Matching powers in a factorization for a cosine potential between two walls

(a) A particle on 0 < θ < π, with ψ = 0 at both ends, has H = −d²/dθ² + V with V = −11/4 − (5/4) cos θ − (23/8) cos 2θ − (1/4) cos 3θ − (1/8) cos 4θ (ħ²/2m = 1). E₀ is its lowest energy. Choose the factorization so as to cancel as much of V as possible. Does it give E₀ exactly?
(b) As in (a), with V = −23/4 − (3/4) cos θ − (55/8) cos 2θ − (3/4) cos 3θ − (9/8) cos 4θ.

Bounds are rounded outwards (lower ones down, upper ones up). Gaps and percentages come from the rounded numbers as printed.

(a) Writing ψ = f(θ) sin θ turns H into −∇² + V on f, where ∇²f = f″ + 2f′ cot θ, with weight sin²θ, and V gains the constant 1. With c = cos θ ∈ [−1, 1] and the constant 1 included, V = −c⁴ − c³ − 19c²/4 − c/2 + 1.

For real W(θ), integrating ‖f′ + Wf‖² by parts gives H = A†A + U, with A = d/dθ + W and U = V + div W − W², where div W = W′ + 2W cot θ. As A†A ≥ 0, E₀ ≥ inf U, and a number lies under U if the difference can be written with no negative term. Take W = (ac + b) sin θ, and cancel the coefficients in U of
  c⁴: a² − 1 = 0, take a = 1
  c³: 2ab − 1 = 2b − 1 = 0, so b = 1/2

With W = (c + 1/2) sin θ,
  div W = 4c² + 3c/2 − 1 and W² = −c⁴ − c³ + 3c²/4 + c + 1/4
  U = −3c²/2 − 1/4
  U + 7/4 = 3/2 − 3c²/2 = (3/2)(1 − c²) ≥ 0
so E₀ ≥ −7/4 = −1.75, though not with equality, as U isn't constant.

It pays to cancel less. For W = (7c/4) sin θ,
  div W = 7c² − 7/4 and W² = 49c²/16 − 49c⁴/16
  U = 33c⁴/16 − c³ − 13c²/16 − c/2 − 3/4
  U + 699/512 = 33c⁴/16 − c³ − 13c²/16 − c/2 + 315/512 = (c − 3/4)²[(33/16)(c + 67/132)² + 757/1408] + (19/192)(c − 3/8)² ≥ 0
so E₀ ≥ −699/512 > −1.37.

Upper bound. The mean energy of any trial state is at least E₀. Take f = 1 + c, so that f′ = −sin θ. Averaging over the normalized measure, ⟨cⁿ⁺²⟩/⟨cⁿ⟩ = (n + 1)/(n + 4) and odd moments vanish, so ⟨c²⟩ = 1/4, ⟨c⁴⟩ = 1/8 and ⟨c⁶⟩ = 5/64. Then
  norm = ⟨c² + 2c + 1⟩ = 1/4 + 1 = 5/4
  kinetic = ⟨−c² + 1⟩ = −1/4 + 1 = 3/4
  potential = ⟨−c⁶ − 3c⁵ − 31c⁴/4 − 11c³ − 19c²/4 + 3c/2 + 1⟩ = −5/64 − 31/32 − 19/16 + 1 = −79/64
and E₀ ≤ (3/4 − 79/64)/(5/4) = −31/80 < −0.38.

A more flexible state does better. Take f = 1 + c + c², so that f′ = (−2c − 1) sin θ. With ⟨c⁸⟩ = 7/128 as well,
  norm = ⟨c⁴ + 2c³ + 3c² + 2c + 1⟩ = 1/8 + 3/4 + 1 = 15/8
  kinetic = ⟨−4c⁴ − 4c³ + 3c² + 4c + 1⟩ = −1/2 + 3/4 + 1 = 5/4
  potential = ⟨−c⁸ − 3c⁷ − 39c⁶/4 − 15c⁵ − 69c⁴/4 − 10c³ − 11c²/4 + 3c/2 + 1⟩ = −7/128 − 195/256 − 69/32 − 11/16 + 1 = −681/256
and E₀ ≤ (5/4 − 681/256)/(15/8) = −361/480 < −0.75.

So −1.37 ≤ E₀ ≤ −0.75, a gap of 9.6% of the zero-point energy (6.44). Numerically (uncertified) E₀ ≈ −0.814. On the same scale the lower bounds −1.75 and −1.37 miss it by 15% and 8.6%, and the upper bounds −0.38 and −0.75 by 6.7% and 0.99%.

(b) With c = cos θ ∈ [−1, 1] and the constant 1 included, V = −9c⁴ − 3c³ − 19c²/4 + 3c/2 + 1.

Take W = (ac + b) sin θ, and cancel the coefficients in U of
  c⁴: a² − 9 = 0, take a = 3
  c³: 2ab − 3 = 6b − 3 = 0, so b = 1/2

With W = (3c + 1/2) sin θ,
  div W = 12c² + 3c/2 − 3 and W² = −9c⁴ − 3c³ + 35c²/4 + 3c + 1/4
  U = −3c²/2 − 9/4
  U + 15/4 = 3/2 − 3c²/2 = (3/2)(1 − c²) ≥ 0
so E₀ ≥ −15/4 = −3.75, though not with equality, as U isn't constant.

It pays to cancel less. For W = (13c/4 + 1/2) sin θ,
  div W = 13c² + 3c/2 − 13/4 and W² = −169c⁴/16 − 13c³/4 + 165c²/16 + 13c/4 + 1/4
  U = 25c⁴/16 + c³/4 − 33c²/16 − c/4 − 5/2
  U + 82/25 = 25c⁴/16 + c³/4 − 33c²/16 − c/4 + 39/50 = (25/16)(c² + 2c/25 − 7/10)² + (9/92)(c − 23/60)² + 79c²/4600 ≥ 0
so E₀ ≥ −82/25 = −3.28.

Upper bound. Take f = 1 + c, so that f′ = −sin θ. Averaging over the normalized measure, ⟨cⁿ⁺²⟩/⟨cⁿ⟩ = (n + 1)/(n + 4) and odd moments vanish, so ⟨c²⟩ = 1/4, ⟨c⁴⟩ = 1/8 and ⟨c⁶⟩ = 5/64. Then
  norm = ⟨c² + 2c + 1⟩ = 1/4 + 1 = 5/4
  kinetic = ⟨−c² + 1⟩ = −1/4 + 1 = 3/4
  potential = ⟨−9c⁶ − 21c⁵ − 79c⁴/4 − 11c³ − 3c²/4 + 7c/2 + 1⟩ = −45/64 − 79/32 − 3/16 + 1 = −151/64
and E₀ ≤ (3/4 − 151/64)/(5/4) = −103/80 < −1.28.

A more flexible state does better. Take f = 1 + 4c², so that f′ = −8c sin θ. With ⟨c⁸⟩ = 7/128 as well,
  norm = ⟨16c⁴ + 8c² + 1⟩ = 2 + 2 + 1 = 5
  kinetic = ⟨−64c⁴ + 64c²⟩ = −8 + 16 = 8
  potential = ⟨−144c⁸ − 48c⁷ − 148c⁶ − 31c⁴ + 9c³ + 13c²/4 + 3c/2 + 1⟩ = −63/8 − 185/16 − 31/8 + 13/16 + 1 = −43/2
and E₀ ≤ (8 − 43/2)/5 = −27/10 = −2.7.

So −3.28 ≤ E₀ ≤ −2.70, a gap of 4.8% of the zero-point energy (12.2). Numerically (uncertified) E₀ ≈ −3.078. On the same scale the lower bounds −3.75 and −3.28 miss it by 5.5% and 1.7%, and the upper bounds −1.28 and −2.70 by 15% and 3.1%.